Bounds on the spin states of a dimer of σ-, π- and δ-bonded ions with two electrons

The cluster has eight orbitals and two electrons, with model parameters in eV:
- ion A: orbitals σ, π, π′ and δ at ε = 0, with σ raised by 0.3; U = 3, J = 0.7
- ion B: orbitals σ, π, π′ and δ at ε = −2, with σ raised by 0.3; U = 3, J = 0.7
Each atom has Σ εᵢnᵢ + U Σ nᵢ↑nᵢ↓, plus Kanamori's (U − 5J/2)nᵢnⱼ − 2J Sᵢ·Sⱼ + J(c†ᵢ↑c†ᵢ↓cⱼ↓cⱼ↑ + h.c.) for each pair of its orbitals. The hopping −t Σσ (c†ᵢσ cⱼσ + h.c.) has t = 1.6 for A(σ)–B(σ); t = 0.8 for A(π)–B(π) and A(π′)–B(π′); t = 0.2 for A(δ)–B(δ).

E(S) is this finite model's lowest energy with total spin S, measured from −3.1 eV, the rounded minimum without hopping. Which spin is lowest, and how much of the Hilbert space does a proof need?

Bounds are rounded outwards (lower ones down, upper ones up, after a tiny safety margin that can shift even round values). Unless stated otherwise, differences and percentages come from the printed numbers, and those marked ≤ are rounded up.

Write n(s) for an atom with n electrons and spin s. The atomic multiplets used below are
- A: 0(0) at 0; 1(1/2) at 0 and 0.3; 2(1) at 1.2; 2(0) at 2.3, 2.723 and 5.277
- B: 0(0) at 0; 1(1/2) at −2 and −1.7; 2(1) at −2.8; 2(0) at −1.7, −1.277 and 1.277

Sort the states of spin S into classes by the multiplet on each atom. If a state's parts have lengths xₖ, then ⟨H⟩ ≥ Σ fₖxₖ² − 2Σ τₖₗxₖxₗ, where fₖ is class k's atomic energy and τₖₗ, for l < k, is the norm of the hopping between two classes. So this comparison matrix's lowest eigenvalue bounds E(S) from below. H also conserves the parity of the electron count in each of {A(σ), B(σ)}, {A(π), B(π)}, {A(π′), B(π′)} and {A(δ), B(δ)}, so each parity sector can have its own matrix, and E(S) is at least the least of their bounds. Numerically a lowest state lies in (even, even, even, even) for S = 0 and (odd, even, odd, even) for S = 1. There the matrix has eight classes for S = 0 and four classes for S = 1.

class | A B | f | τ to earlier rows, S = 0 | τ to earlier rows, S = 1 | x² at the bound, S = 1 | true weight
1 | 0(0) 2(1) | 0.3 | no such state | – | 0.573 | 0.573
2 | 1(1/2) 1(1/2) | 1.1 | – | no such state | – | –
3 | 0(0) 2(0) | 1.4 | 1.13 to 2 | no such state | – | –
4 | 1(1/2) 1(1/2) | −1.7 + 3.1 = 1.4 | no such state | 0.800 to 1 | 0.119 | 0.119
5 | 1(1/2) 1(1/2) | 0.3 − 2 + 3.1 = 1.4 | no such state | 1.60 to 1 | 0.276 | 0.276
6 | 1(1/2) 1(1/2) | 1.7 | – | no such state | – | –
7 | 0(0) 2(0) | 1.823 | 0.550 to 2, 1.83 to 6 | no such state | – | –
8 | 2(1) 0(0) | 4.3 | no such state | 1.60 to 4, 0.800 to 5 | 0.032 | 0.032
9 | 0(0) 2(0) | 4.377 | 0.760 to 2, 1.33 to 6 | no such state | – | –
10 | 2(0) 0(0) | 5.4 | 1.13 to 2 | no such state | – | –
11 | 2(0) 0(0) | 5.823 | 0.550 to 2, 1.83 to 6 | no such state | – | –
12 | 2(0) 0(0) | 8.377 | 0.760 to 2, 1.33 to 6 | no such state | – | –

With their entries unrounded, the matrices' lowest eigenvalues are at least −1.0424 and −1.1758. Next, keep all states below a cut in f. Alone they give an upper bound. Keeping their coupling to the rest, whose own block is replaced by floors from its comparison matrix, gives a lower bound. For S = 1 the cuts keep 6, 22 and 28 of 28 states. The last row is a verified diagonalization, and the others took 0.05 s in all.

method | E(0) | E(1)
classes by charge alone | ≥ −1.447 | ≥ −1.547
classes by multiplet | ≥ −1.043 | ≥ −1.176
classes by multiplet and parity | ≥ −1.043 | ≥ −1.176
cut at 1 eV | ≥ −1.043 | [−1.176, 0.001]
cut at 3 eV | [−0.721, −0.245] | [−1.176, −1.021]
cut at 6 eV | [−0.721, −0.642] | [−1.176, −1.175]
all states | [−0.7207, −0.7206] | [−1.1758, −1.1757]

For S = 1 the multiplet bound in the sector shown is tight to 10⁻⁶ eV before rounding. The ground state is a triplet, and the singlet is 455.0 to 455.2 meV higher. Given its upper bound, the rows down to classes by multiplet already exclude the other spin shown.

With every hopping scaled, the bound by multiplet and parity and a numerical eigenvector give these brackets.

factor | E(0) | E(1) | width/|E(1)|
0.25 | [0.871, 0.917] | [−0.06958, −0.06957] | ≤0.02%
0.5 | [0.373, 0.580] | [−0.25087, −0.25086] | ≤0.01%
1.5 | [−2.628, −2.161] | [−2.23357, −2.23356] | ≤0.01%
2 | [−4.276, −3.660] | [−3.34232, −3.34231] | ≤0.01%